Bounds on BH₃⁶⁺ (line with spacings R, 3R/2 and R, R = 1.25 bohr) carried over from other molecules

Two electrons move in the continuum around fixed nuclei: H(1), B, H(2) and H(3) lie on a line in that order, with spacings R, 3R/2 and R, where R = 1.25. In atomic units Ĥ = h₁ + h₂ + 1/r₁₂, with h = −∇²/2 − 1/r_H(1) − 5/r_B − 1/r_H(2) − 1/r_H(3). Energies omit the nuclear repulsion, 1/1.25 + 5/1.25 + 5/1.875 + 1/3.125 + 5/3.125 + 1/4.375 ≈ 9.615. The point group is C∞v, of whose rotations about the z axis only multiples of 45° are used to sort the states. How well do certified results for other charges and sizes bound the energy E of its lowest singlet and triplet, with no new integral?

Bounds are rounded outwards (lower ones down, upper ones up), with L/κ and its weighted sum rounded down and the cost of missing charge up. Percentages come from the printed numbers.

Let another molecule have the certified lower bound L, and fit on some of these centres when enlarged κ times. Scaling gives κT − ΣZ/r + 1/r₁₂ ≥ L/κ with its charges Z, where T is the kinetic energy. From a library of solved molecules of comparable charge and size, a linear program picks some, with weights w that use no more repulsion than Ĥ has (Σw ≤ 1), and leave a share t = 1 − Σwκ ≥ 0 of T. If charges totalling z are missing once w is rounded down, they and tT are bounded like a hydrogenic atom, which costs z²/t for singlets and 5z²/(8t) for triplets. Then E is at least Σ wL/κ less that cost. Each row names a molecule, its charges and the centres that it is put on, and κ is the first two centres' distance here over that in the molecule (rounded up if irrational). The linear program is run with molecules of up to two, three and then four centres, and a run is left out if it closes under a tenth of the remaining gap to the direct upper bound below.

singlets of diatomics | L | κ | Z at H(1) | Z at B | Z at H(2) | Z at H(3) | L/κ | w
LiHe³⁺ (3, 2) on B, H(1) | −8.896 | 1.25/2.5 = 0.5 | 2 | 3 | 0 | 0 | −17.792 | 1/14
BeLi⁵⁺ (4, 3) on B, H(2) | −16.063 | 1.875/2.5 = 0.75 | 0 | 4 | 3 | 0 | −21.418 | 1/3
BLi⁶⁺ (5, 3) on B, H(3) | −24.434 | 3.125/2.5 = 1.25 | 0 | 5 | 0 | 3 | −19.548 | 2/7
BBe⁷⁺ (5, 4) on B, H(1) | −27.413 | 1.25/1.5 = 5/6 | 4 | 5 | 0 | 0 | −32.896 | 1/14
NH⁶⁺ (7, 1) on B, H(3) | −45.582 | 3.125/2.5 = 1.25 | 0 | 7 | 0 | 1 | −36.466 | 1/7
NC¹¹⁺ (7, 6) on B, H(1) | −56.939 | 1.25/1 = 1.25 | 6 | 7 | 0 | 0 | −45.552 | 2/21
weighted sum |  | 1 | 1 | 5 | 1 | 1 | −25.8928 | 1

No charge is missing, so E ≥ −25.8928. From above, the library's best singlet trial function for this shape, that of CH₃⁷⁺ (1, 6, 1, 1) on H(1), B, H(2), H(3), with κ = 1.25, has T ≤ 32.402, 1/r₁₂ ≤ 3.439 and Σ1/r ≥ 2.005 at H(1), 11.373 at B, 1.332 at H(2) and 0.799 at H(3), so E ≤ 32.402/1.25² + (3.439 − 2.005 − 5·11.373 − 1.332 − 0.799)/1.25 ≤ −25.312.

triplets of diatomics | L | κ | Z at H(1) | Z at B | Z at H(2) | Z at H(3) | L/κ | w
LiHe³⁺ (3, 2) on B, H(1) | −8.111 | 1.25/2.5 = 0.5 | 2 | 3 | 0 | 0 | −16.222 | 0.043
BeHe⁴⁺ (4, 2) on B, H(2) | −11.689 | 1.875/3 = 0.625 | 0 | 4 | 2 | 0 | −18.703 | 0.057
BeLi⁵⁺ (4, 3) on B, H(2) | −14.909 | 1.875/2.5 = 0.75 | 0 | 4 | 3 | 0 | −19.879 | 0.159
BLi⁶⁺ (5, 3) on B, H(1) | −21.731 | 1.25/1.5 = 5/6 | 3 | 5 | 0 | 0 | −26.078 | 0.304
BLi⁶⁺ (5, 3) on B, H(3) | −19.815 | 3.125/2.5 = 1.25 | 0 | 5 | 0 | 3 | −15.852 | 0.333
OBe¹⁰⁺ (8, 4) on B, H(2) | −49.039 | 1.875/1.25 = 1.5 | 0 | 8 | 4 | 0 | −32.693 | 0.101
weighted sum |  | 23939/24000 | 0.998 | 4.986 | 0.995 | 0.999 | −21.4328 | 0.997

With z = 0.002 + 0.014 + 0.005 + 0.001 and t = 61/24000, E ≥ −21.4328 − 0.1191 = −21.5519.

triplets of up to four centres | L | κ | Z at H(1) | Z at B | Z at H(2) | Z at H(3) | L/κ | w
CH₃⁷⁺ (1, 6, 1, 1) on H(1), B, H(2), H(3) | −25.713 | 1.25/1 = 1.25 | 1 | 6 | 1 | 1 | −20.571 | 0.333
LiHe₂H⁶⁺ (2, 3, 1, 2) on H(1), B, H(2), H(3) | −11.435 | 1.25/1.25 = 1 | 2 | 3 | 1 | 2 | −11.435 | 0.183
BHe⁵⁺ (5, 2) on B, H(2) | −17.010 | 1.875/2.5 = 0.75 | 0 | 5 | 2 | 0 | −22.680 | 0.241
BHe⁵⁺ (5, 2) on B, H(1) | −17.661 | 1.25/2 = 0.625 | 2 | 5 | 0 | 0 | −28.258 | 0.133
BLi⁶⁺ (5, 3) on B, H(3) | −19.815 | 3.125/2.5 = 1.25 | 0 | 5 | 0 | 3 | −15.852 | 0.1
FBe¹¹⁺ (9, 4) on B, H(1) | −61.077 | 1.25/1 = 1.25 | 4 | 9 | 0 | 0 | −48.862 | 0.008
weighted sum |  | 0.998125 | 0.997 | 4.989 | 0.998 | 0.999 | −20.1431 | 0.998

With z = 0.003 + 0.011 + 0.002 + 0.001 and t = 0.001875, E ≥ −20.1431 − 0.0964 = −20.2395. From above, the library's best triplet trial function for this shape, that of CH₃⁷⁺ (1, 6, 1, 1) on H(1), B, H(2), H(3), with κ = 1.25, has T ≤ 21.572, 1/r₁₂ ≤ 1.208 and Σ1/r ≥ 2.546 at H(1), 7.311 at B, 1.299 at H(2) and 0.775 at H(3), so E ≤ 21.572/1.25² + (1.208 − 2.546 − 5·7.311 − 1.299 − 0.775)/1.25 ≤ −18.167.

Solving this system directly shows the losses. In brackets is each bound's distance from the direct upper bound, relative to the ionization energy (the ion's ground energy, from a separate trial function, less this level's upper bound: −14.154 + 25.339 = 11.185 for ¹Σ⁺, −14.154 + 18.198 = 4.044 for ³Σ⁺):

spin | direct enclosure | direct, without electron repulsion | carried lower bounds | carried upper bound
singlet | [−25.3391377, −25.3391241] | −28.338 (27%) | −25.8928 (5.0%) | −25.312 (0.24%)
triplet | [−18.2003, −18.1984] | −19.253 (26%) | −21.5519 (83%), −20.2395 (50%) | −18.167 (0.78%)

The carried bounds alone put the triplet at least 5.0725 above the singlet.